Ground-state phase diagram of the Ising model on the bcc lattice

The infinite bcc lattice consists of the integer points (x, y, z) with all three coordinates even or all odd, with metric R² = x² + y² + z². Each site has a spin σ = ±1, and H = Σ J σᵢσⱼ + Σ Y σᵢσⱼσₖσₗ, counting each pair once, with couplings labelled by symmetry class. Y acts on every image of the rhombus (1,−1,−1), (0,0,0), (2,0,0), (1,1,1) (6 per site).

class | R² | example | pairs per site
1 | 3 | (0,0,0) to (1,1,1) | 4
2 | 4 | (0,0,0) to (2,0,0) | 3

Bound the ground-state energy per site, E₀, for all real J₁, J₂ and Y.

With spatial averages C = ⟨σᵢσⱼ⟩ and U = ⟨σᵢσⱼσₖσₗ⟩, the energy per site is E = 4J₁C₁ + 3J₂C₂ + 6YU. An inequality that holds in every state of a small cluster can be averaged over all the cluster's symmetry images. That makes it a linear constraint on these moments in any configuration, periodic or not. Below, a, b, c, … are the values on a cluster's sites, in order, and brackets give the classes of their pairs.

On the rhombus a (1,−1,−1), b (0,0,0), c (2,0,0), d (1,1,1), add these lines, whose means follow the arrows:
  −(ab + ac + bd + cd) → −4C₁
  2abcd → 2U
Over 2⁴ states the least sum is −2, so L₁ = 1 − 2C₁ + U ≥ 0.
On the sites of L₁, add:
  ab + ac + bd + cd → 4C₁
  2abcd → 2U
Over 2⁴ states the least sum is −2, so L₂ = 1 + 2C₁ + U ≥ 0.
On the 5-site cluster a (1,1,−1), b (0,0,0), c (2,0,0), d (0,2,0), e (1,1,1), add:
  −(ae + bc + bd) → −3C₂
  acde → U
Over 2⁵ states the least sum is −2, so L₃ = 2 − 3C₂ + U ≥ 0.
On the sites of L₃, add:
  −(ac + ad + ce + de) − 2(ab + be) → −8C₁
  2(ae + bc + bd) → 6C₂
  −2acde → −2U
Over 2⁵ states the least sum is −4, so L₄ = 2 − 4C₁ + 3C₂ − U ≥ 0.
On the sites of L₃, add:
  2(ab + be) + ac + ad + ce + de → 8C₁
  2(ae + bc + bd) → 6C₂
  −2acde → −2U
Over 2⁵ states the least sum is −4, so L₅ = 2 + 4C₁ + 3C₂ − U ≥ 0.

These, with the obvious 1 − U ≥ 0, enclose a polytope with 5 vertices. As E is linear, its least value at a vertex bounds E₀ from below.

vertex | k with Lₖ = 0 | C₁ | C₂ | U | E
I | 1, 3, 4 | 1 | 1 | 1 | 4J₁ + 3J₂ + 6Y
II | 4, 5 | 0 | −1/3 | 1 | 6Y − J₂
III | 2, 3, 5 | −1 | 1 | 1 | 3J₂ + 6Y − 4J₁
IV | 1, 2, 3 | 0 | 1/3 | −1 | J₂ − 6Y
V | 1, 2, 4, 5 | 0 | −1 | −1 | −3J₂ − 6Y

Periodic structures realize these:
I: σ = +1 everywhere.
II: σ = −1 only where x − z ≡ 0 mod 4 (2-site cell).
III: σ = −1 only where x ≡ 0 mod 2 (2-site cell, B2 order).
IV: σ = −1 only where z ≡ 0, 1 mod 4 (4-site cell, B11 order).
V: σ = −1 only where x + y + z ≡ 0, 1 mod 4 (4-site cell, B32 order).

As all 5 are realized, the bound is always exact. A realized vertex is a ground state wherever no adjacent vertex (in brackets) is lower:
I: J₁ + J₂ ≤ 0 (II), J₁ ≤ 0 (III), 2J₁ + J₂ + 6Y ≤ 0 (IV), 2J₁ + 3J₂ + 6Y ≤ 0 (V).
II: J₁ + J₂ ≥ 0 (I), J₂ ≥ J₁ (III), J₂ + 6Y ≤ 0 (V).
III: J₁ ≥ 0 (I), J₁ ≥ J₂ (II), 2J₁ ≥ J₂ + 6Y (IV), 2J₁ ≥ 3J₂ + 6Y (V).
IV: 2J₁ + J₂ + 6Y ≥ 0 (I), J₂ + 6Y ≥ 2J₁ (III), J₂ ≤ 0 (V).
V: 2J₁ + 3J₂ + 6Y ≥ 0 (I), J₂ + 6Y ≥ 0 (II), 3J₂ + 6Y ≥ 2J₁ (III), J₂ ≥ 0 (IV).

The last table starts from the box in which each moment has its own range, and admits the Lₖ by cluster size. It counts the region's vertices and those that a structure realizes. The searches whose results were kept took 0.05 s, with candidate clusters and inequalities already listed.

inequalities | vertices | realized | relative volume
none | 8 | 2 | 4.50
up to 4 sites | 6 | 3 | 2.25
up to 5 sites | 5 | 5 | 1.00